Certified bond orders and spin correlations of a C₁₂H₁₂ hydrocarbon with one square in the Hubbard model

The molecule is C₁₂H₁₂, with the SMILES C=CC=CC=CC=CC1=CC=C1. Its 12 carbons, numbered in that order, have one π orbital each, and the 12 bonds are 1–2–…–12 and 9–12. The Hamiltonian is H = −t Σ hᵢⱼ + U Σ nᵢ↑nᵢ↓, where hᵢⱼ = Σσ (c†ᵢσ cⱼσ + h.c.) hops along a bond. Here t = 1 and U = 1, so energies are in units of t.

Consider the lowest state of this finite lattice model with 12 π electrons and total spin S = Sᶻ = 0, or the equal mixture if there are several. We bound its expectation values of 12 local operators X, such as h₁₂, n₁₀↑n₁₀↓ and S₁·S₂. A bond's order is ⟨hᵢⱼ⟩/2.

Bounds are rounded outwards (lower ones down, upper ones up). Ratios and percentages come from the printed numbers.

The Hückel levels are ±2.197, ±1.862, ±1.522, ±1.054, ±0.528 and 0 (twice), so 12 free electrons leave an open shell, with two in the two orbitals at 0. A Lanczos vector of spin 0 over 853,776 determinants shows that the lowest singlet has ⟨H⟩ ≤ −11.7271, against −11.5246 for the best determinant found, a correlation energy of 0.2025. So that singlet's ⟨X⟩ lies between the least and greatest values over all moments that obey its ceiling on ⟨H⟩, make ⟨A†B⟩ a positive semidefinite matrix, and have ⟨A†Z⟩ = 0 for Z = Σnᵢ − 12 and the total Sᶻ and S⁺. They are also invariant under spin rotations, particle–hole conjugation and the symmetry (10↔12). A and B run over 1, cᵢσ, nᵢ, nᵢ↑nᵢ↓, cᵢ↑cᵢ↓ and the spins Sᵢ and the families below, together with adjoints, spin-rotated images and i ↔ j.

level | added | moments | ⟨H⟩ ≥ | room under the ceiling | room/correlation energy | seconds for all X
1 | nᵢ↓cᵢ↑ on the 12 atoms | 346 | −12.0993 | 0.3722 | 184% | 3.5
2 | Sᶻᵢcⱼ↑ + S⁻ᵢcⱼ↓ on the 12 bonds | 615 | −11.8755 | 0.1484 | 73% | 9.1
3 | Sᶻᵢcₖ↑ + S⁻ᵢcₖ↓ on the 11 pairs i, k two bonds apart; c†ᵢσ cⱼσ′ and cᵢσ cⱼσ′ on the 12 bonds; nᵢcⱼ↑ on the 12 bonds | 1870 | −11.8101 | 0.0830 | 41% | 140
4 | stationarity conditions, ⟨[H, A†B]⟩ = 0, true of any eigenstate, for A and B of the form cᵢ↑ or nᵢ↓cᵢ↑ | 1935 | −11.8083 | 0.0812 | 40% | 160

Each end of each interval on ⟨X⟩ has its own verified certificate.

X | level 1 | level 2 | level 3 | level 4 | symmetry-averaged trial state
h₁₂ | [0.78, 1.98] | [1.11, 1.91] | [1.255, 1.855] | [1.453, 1.735] | 1.640
h₂₃ | [0.21, 1.70] | [0.52, 1.51] | [0.652, 1.397] | [0.868, 1.176] | 1.023
h₃₄ | [0.48, 1.87] | [0.84, 1.74] | [0.996, 1.661] | [1.161, 1.533] | 1.387
h₄₅ | [0.32, 1.79] | [0.65, 1.62] | [0.784, 1.510] | [0.969, 1.352] | 1.163
h₅₆ | [0.39, 1.83] | [0.74, 1.68] | [0.898, 1.593] | [1.062, 1.459] | 1.289
h₉,₁₀ | [0.30, 1.20] | [0.49, 1.08] | [0.578, 1.011] | [0.714, 0.873] | 0.797
h₁₂ − h₉,₁₀ | [−0.11, 1.48] | [0.25, 1.25] | [0.405, 1.147] | [0.650, 0.967] | 0.843
n₆↑n₆↓ | [0.06, 0.39] | [0.118, 0.307] | [0.143, 0.281] | [0.178, 0.250] | 0.214
n₁₀↑n₁₀↓ | [0.05, 0.30] | [0.091, 0.227] | [0.111, 0.206] | [0.130, 0.198] | 0.151
S₁·S₂ | [−0.66, 0.66] | [−0.51, −0.12] | [−0.457, −0.185] | [−0.371, −0.279] | −0.331
S₂·S₃ | [−0.63, 0.63] | [−0.35, 0.03] | [−0.273, −0.018] | [−0.210, −0.047] | −0.124
S₁₀·S₁₂ | [−0.67, 0.67] | [−0.46, 0.62] | [0.017, 0.153] | [0.020, 0.139] | 0.118

Level 2 proves that bond 1–2 has a higher order than 9–10. Level 3 proves that the spins on atoms 10 and 12 are ferromagnetically correlated. Subtracting level 4's intervals of h₁₂ and h₉,₁₀ would give [0.580, 1.021], 1.39 times as wide as bounding the difference itself. Stationarity narrows the intervals by 13% for S₁₀·S₁₂ up to 66% for S₁·S₂.

A worse trial state raises the ceiling. At level 3 the interval for h₉,₁₀ then grows like this:

ceiling raised by | room | interval | width/√room
0 | 0.0830 | [0.578, 1.011] | 1.5
0.08 | 0.1630 | [0.480, 1.084] | 1.5
0.2 | 0.2830 | [0.368, 1.158] | 1.5
1 | 1.0830 | [−0.098, 1.370] | 1.4

From the first row to the third, the width goes as the room to the power 0.49, near the ½ expected if the least energy at fixed ⟨X⟩ is quadratic in ⟨X⟩.